Ground-state bootstrap of two planar rotors with ferromagnetic coupling

The angles φⱼ have period 2π, and nⱼ = −i ∂/∂φⱼ has no cut-off. H = n₁² + n₂² + V, with
  V = 2 cos φ₁ + 2 cos φ₂ − 6 cos 2φ₁ − 3 cos(φ₁ − φ₂) − 6 cos 2φ₂.
Bound the ground energy E₀ on both sides.

Bounds, including derived ones, are rounded outwards (lower ones down, upper ones up). Gaps come from the printed numbers.

The ground state is invariant under (φ₁, φ₂) → (−φ₁, −φ₂) and (φ₁, φ₂) → (φ₂, φ₁). For an angle θ, write i[H, θ] = 2κm with [θ, m] = i, and V′ = i[m, V]. The stationarity of m sin tθ is the recursion 2κt⟨m cos tθ m⟩ = ⟨V′ sin tθ⟩ − ½κt³⟨cos tθ⟩. For instance, at t = 1:
  θ = 2φ₁: κ = 4, m = 0.5n₁, V′ = −sin φ₁ + 6 sin 2φ₁ + 1.5 sin(φ₁ − φ₂)
    ⟨m cos θ m⟩ = (12 − 2⟨cos φ₁⟩ − 8⟨cos 2φ₁⟩ + 3⟨cos(φ₁ + φ₂)⟩ + 2⟨cos 3φ₁⟩ − 12⟨cos 4φ₁⟩ − 3⟨cos(3φ₁ − φ₂)⟩)/32
  θ = φ₁: κ = 1, m = n₁, V′ = −2 sin φ₁ + 12 sin 2φ₁ + 3 sin(φ₁ − φ₂)
    ⟨m cos θ m⟩ = −0.5 + 2.75⟨cos φ₁⟩ + 0.75⟨cos φ₂⟩ + 0.5⟨cos 2φ₁⟩ − 3⟨cos 3φ₁⟩ − 0.75⟨cos(2φ₁ − φ₂)⟩
  θ = φ₁ − φ₂: κ = 2, m = 0.5n₁ − 0.5n₂, V′ = −sin φ₁ + sin φ₂ + 6 sin 2φ₁ + 3 sin(φ₁ − φ₂) − 6 sin 2φ₂
    ⟨m cos θ m⟩ = 0.375 − 0.125⟨cos φ₁⟩ − 0.125⟨cos φ₂⟩ + 1.5⟨cos(φ₁ + φ₂)⟩ − 0.25⟨cos(φ₁ − φ₂)⟩ + 0.125⟨cos(2φ₁ − φ₂)⟩ + 0.125⟨cos(φ₁ − 2φ₂)⟩ − 0.75⟨cos(3φ₁ − φ₂)⟩ − 0.375⟨cos(2φ₁ − 2φ₂)⟩ − 0.75⟨cos(φ₁ − 3φ₂)⟩

For a real periodic F, H is the local energy ε = (H exp F)/exp F plus a positive form in the operators ∂ⱼ − ∂ⱼF. Take
  F = −2 cos φ₁ − 2 cos φ₂ + 0.3 cos 2φ₁ + 0.2 cos(φ₁ − φ₂) + 0.3 cos 2φ₂
  ∂₁F = 2 sin φ₁ − 0.6 sin 2φ₁ − 0.2 sin(φ₁ − φ₂)
  ∂₂F = 2 sin φ₂ + 0.2 sin(φ₁ − φ₂) − 0.6 sin 2φ₂
  ε = −4.4 + 1.6 cos φ₁ + 1.6 cos φ₂ − 2.8 cos 2φ₁ − 0.24 cos(φ₁ + φ₂) − 2.6 cos(φ₁ − φ₂) − 2.8 cos 2φ₂ − 1.2 cos 3φ₁ − 0.4 cos(2φ₁ − φ₂) − 0.4 cos(φ₁ − 2φ₂) − 1.2 cos 3φ₂ + 0.18 cos 4φ₁ + 0.12 cos(3φ₁ − φ₂) + 0.04 cos(2φ₁ − 2φ₂) + 0.12 cos(φ₁ − 3φ₂) + 0.18 cos 4φ₂
A sum of squares proves ε ≥ −12.26, so E₀ ≥ −12.26.

At level L, an operator O combines products of up to L of V's exponentials, and of up to L − 1 with one nⱼ. Every state has ⟨O†O⟩ ≥ 0, and the ground state is stationary and has ⟨O†[H, O]⟩ ≥ 0 too. The least and greatest ⟨H⟩ that they allow bound E₀, by exactly checked semidefinite duals. The gap is from the lower bound to the best trial energy, relative to the zero-point energy, E₀ − min V ≈ 7.13.

L | operators | lower, from ⟨O†O⟩ alone | lower | upper | gap | seconds
1 | 13 | −12.07 | −12.05 | none | 0.025 | 0.08
2 | 59 | −11.872441 | −11.8724307 | −2.85 | 6.0×10⁻⁷ | 0.6

Trial states give E₀ ≤ −11.860 (a product state) and E₀ ≤ −11.8724264 (all |nⱼ| ≤ 15).

The constraints bound other means too. The last two columns are uncertified.

mean of | certified at level 2, with ⟨H⟩ ≤ the trial energy | an optimum of ⟨O†O⟩ ≥ 0 at level 1 | product state
cos(φ₁ − φ₂) | [0.86672, 0.86673] | 0.87 | 0.86
cos 2φ₁ | [0.73934, 0.73936] | 0.75 | 0.74
cos φ₁ | [−0.92680, −0.92678] | −0.87 | −0.93
n₁² | [1.65352, 1.65357] | 1.51 | 1.66
n₁n₂ | [−0.09801, −0.09799] | −0.082 | 0 within 10⁻⁴

O = −sin φ₁ − sin φ₂ − 0.2 sin 2φ₁ − 0.2 sin 2φ₂ has zero mean, ⟨O[H, O]⟩ ≤ 0.799 and ⟨O²⟩ ≥ 0.129, so E₁ − E₀ ≤ 6.194 (diagonalization gives 6.173). Second-order perturbation theory gives −15.25, which is provably too low. The harmonic approximation min V + ½Σω, with min V ≈ −19 and ω ≈ 7.21, 8, gives −11.395, which is provably too high.